Three spins coupled to one boson mode

X and Z are Pauli matrices, a string is a product of them, and a annihilates a boson. Enclose the lowest eigenvalue E₀ of
  (a) H = Z₁Z₂ − 2Z₁Z₃ − 2X₁ − 3X₂ − 3X₃ + a†a + (a + a†)(Z₁ + Z₂ + Z₃)
  (b) H = −Z₁Z₂ + Z₁Z₃ − 3X₁ − X₂ − X₃ + a†a + (a + a†)(2Z₁ + 2Z₂ + Z₃)
  (c) H = −Z₁Z₂ − Z₁Z₃ − 3X₁ − 3X₂ − X₃ + a†a + (a + a†)(Z₁ + Z₂ + 2Z₃)
  (d) H = −2Z₁Z₂ + Z₁Z₃ − X₁ − 4X₂ − X₃ + a†a + (a + a†)(Z₁ + Z₂ + 2Z₃)

Bounds are rounded outwards (lower ones down, upper ones up). Percentages come from the rounded numbers as printed.

(a) A mode of frequency ω that couples to a spin operator Q has ωa†a + (a + a†)Q = ω(a + Q/ω)†(a + Q/ω) − Q²/ω. The first term is nonnegative, and is dropped. Here Q²/ω is
  (Z₁ + Z₂ + Z₃)²/1 = 3 + 2Z₁Z₂ + 2Z₁Z₃ + 2Z₂Z₃, for a
so H ≥ −3 + K, with K = −Z₁Z₂ − 4Z₁Z₃ − 2X₁ − 3X₂ − 3X₃ − 2Z₂Z₃. On any set of mutually anticommuting strings P, Σ⟨P⟩² ≤ 1, because the operator Σ⟨P⟩P has the mean Σ⟨P⟩² and squares to that same number. These inequalities can be added with weights. The weighted sets
  1 × {Z₁Z₂, X₁}
  2 × {Z₁Z₂, X₂}
  4 × {Z₁Z₃, X₁}
  8 × {Z₁Z₃, X₃}
  6 × {X₂, Z₂Z₃}
add up to 3⟨Z₁Z₂⟩² + 12⟨Z₁Z₃⟩² + 5⟨X₁⟩² + 8⟨X₂⟩² + 8⟨X₃⟩² + 6⟨Z₂Z₃⟩² ≤ 21. By Cauchy–Schwarz, with each squared coupling divided by its coefficient in that sum,
  ⟨K⟩² ≤ 21·(1/3 + 16/12 + 4/5 + 9/8 + 9/8 + 4/6) = 2261/20,
so E₀ ≥ −13.6325.

For an upper bound, give the spins (⟨Z⟩, ⟨X⟩) = (−0.96, 0.28), (−0.8, 0.6), (−0.96, 0.28), so that ⟨Q⟩ is −2.72 for a. A coherent state with a = −⟨Q⟩/ω adds −⟨Q⟩²/ω, and ⟨H⟩ = (−0.96)·(−0.8) − 2·(−0.96)·(−0.96) − 2·0.28 − 3·0.6 − 3·0.28 − 7.3984 = −11.6736.

Hence −13.6325 ≤ E₀ ≤ −11.6736, a gap of 17% of the trial energy's depth below the mean over all spin states with no bosons (at 0). Numerically (uncertified) E₀ ≈ −11.7754, so the lower bound has 95% of the slack.

(b) Here Q²/ω is
  (2Z₁ + 2Z₂ + Z₃)²/1 = 9 + 8Z₁Z₂ + 4Z₁Z₃ + 4Z₂Z₃, for a
so H ≥ −9 + K, with K = −9Z₁Z₂ − 3Z₁Z₃ − 3X₁ − X₂ − X₃ − 4Z₂Z₃. The weighted sets
  9 × {Z₁Z₂, X₁}
  1 × {Z₁Z₃, X₁}
  2 × {Z₁Z₃, X₃}
  3 × {X₂, Z₂Z₃}
  1 × {X₃, Z₂Z₃}
add up to 9⟨Z₁Z₂⟩² + 3⟨Z₁Z₃⟩² + 10⟨X₁⟩² + 3⟨X₂⟩² + 3⟨X₃⟩² + 4⟨Z₂Z₃⟩² ≤ 16. By Cauchy–Schwarz,
  ⟨K⟩² ≤ 16·(81/9 + 9/3 + 9/10 + 1/3 + 1/3 + 16/4) = 4216/15,
so E₀ ≥ −25.7651.

For an upper bound, give the spins (⟨Z⟩, ⟨X⟩) = (0.96, 0.28), (1, 0), (1, 0), so that ⟨Q⟩ is 4.92 for a. Then ⟨H⟩ = −0.96 + 0.96 − 3·0.28 − 24.2064 = −25.0464.

Hence −25.7651 ≤ E₀ ≤ −25.0464, a gap of 2.9% of the trial energy's depth below the mean over all spin states with no bosons (at 0). Numerically E₀ ≈ −25.3069, so the lower bound has 64% of the slack.

(c) Here Q²/ω is
  (Z₁ + Z₂ + 2Z₃)²/1 = 6 + 2Z₁Z₂ + 4Z₁Z₃ + 4Z₂Z₃, for a
so H ≥ −6 + K, with K = −3Z₁Z₂ − 5Z₁Z₃ − 3X₁ − 3X₂ − X₃ − 4Z₂Z₃. The weighted sets
  2 × {Z₁Z₂, X₁}
  1 × {Z₁Z₂, X₂}
  3 × {Z₁Z₃, X₁}
  2 × {Z₁Z₃, X₃}
  4 × {X₂, Z₂Z₃}
add up to 3⟨Z₁Z₂⟩² + 5⟨Z₁Z₃⟩² + 5⟨X₁⟩² + 5⟨X₂⟩² + 2⟨X₃⟩² + 4⟨Z₂Z₃⟩² ≤ 12. By Cauchy–Schwarz,
  ⟨K⟩² ≤ 12·(9/3 + 25/5 + 9/5 + 9/5 + 1/2 + 16/4) = 966/5,
so E₀ ≥ −19.8997.

For an upper bound, give the spins (⟨Z⟩, ⟨X⟩) = (−0.96, 0.28), (−0.96, 0.28), (−1, 0), so that ⟨Q⟩ is −3.92 for a. Then ⟨H⟩ = −(−0.96)·(−0.96) − (−0.96)·(−1) − 3·0.28 − 3·0.28 − 15.3664 = −18.928.

Hence −19.8997 ≤ E₀ ≤ −18.928, a gap of 5.1% of the trial energy's depth below the mean over all spin states with no bosons (at 0). Numerically E₀ ≈ −18.9795, so the lower bound has 95% of the slack.

(d) Here Q²/ω is
  (Z₁ + Z₂ + 2Z₃)²/1 = 6 + 2Z₁Z₂ + 4Z₁Z₃ + 4Z₂Z₃, for a
so H ≥ −6 + K, with K = −4Z₁Z₂ − 3Z₁Z₃ − X₁ − 4X₂ − X₃ − 4Z₂Z₃. The weighted sets
  1 × {Z₁Z₂, X₁}
  3 × {Z₁Z₂, X₂}
  1 × {Z₁Z₃, X₁}
  2 × {Z₁Z₃, X₃}
  4 × {X₂, Z₂Z₃}
add up to 4⟨Z₁Z₂⟩² + 3⟨Z₁Z₃⟩² + 2⟨X₁⟩² + 7⟨X₂⟩² + 2⟨X₃⟩² + 4⟨Z₂Z₃⟩² ≤ 11. By Cauchy–Schwarz,
  ⟨K⟩² ≤ 11·(16/4 + 9/3 + 1/2 + 16/7 + 1/2 + 16/4) = 1100/7,
so E₀ ≥ −6 − 10√77/7 ≥ −18.5357.

For an upper bound, give the spins (⟨Z⟩, ⟨X⟩) = (−1, 0), (−0.96, 0.28), (−1, 0), so that ⟨Q⟩ is −3.96 for a. Then ⟨H⟩ = −2·(−1)·(−0.96) + (−1)·(−1) − 4·0.28 − 15.6816 = −17.7216.

Hence −18.5357 ≤ E₀ ≤ −17.7216, a gap of 4.6% of the trial energy's depth below the mean over all spin states with no bosons (at 0). Numerically E₀ ≈ −17.8752, so the lower bound has 81% of the slack.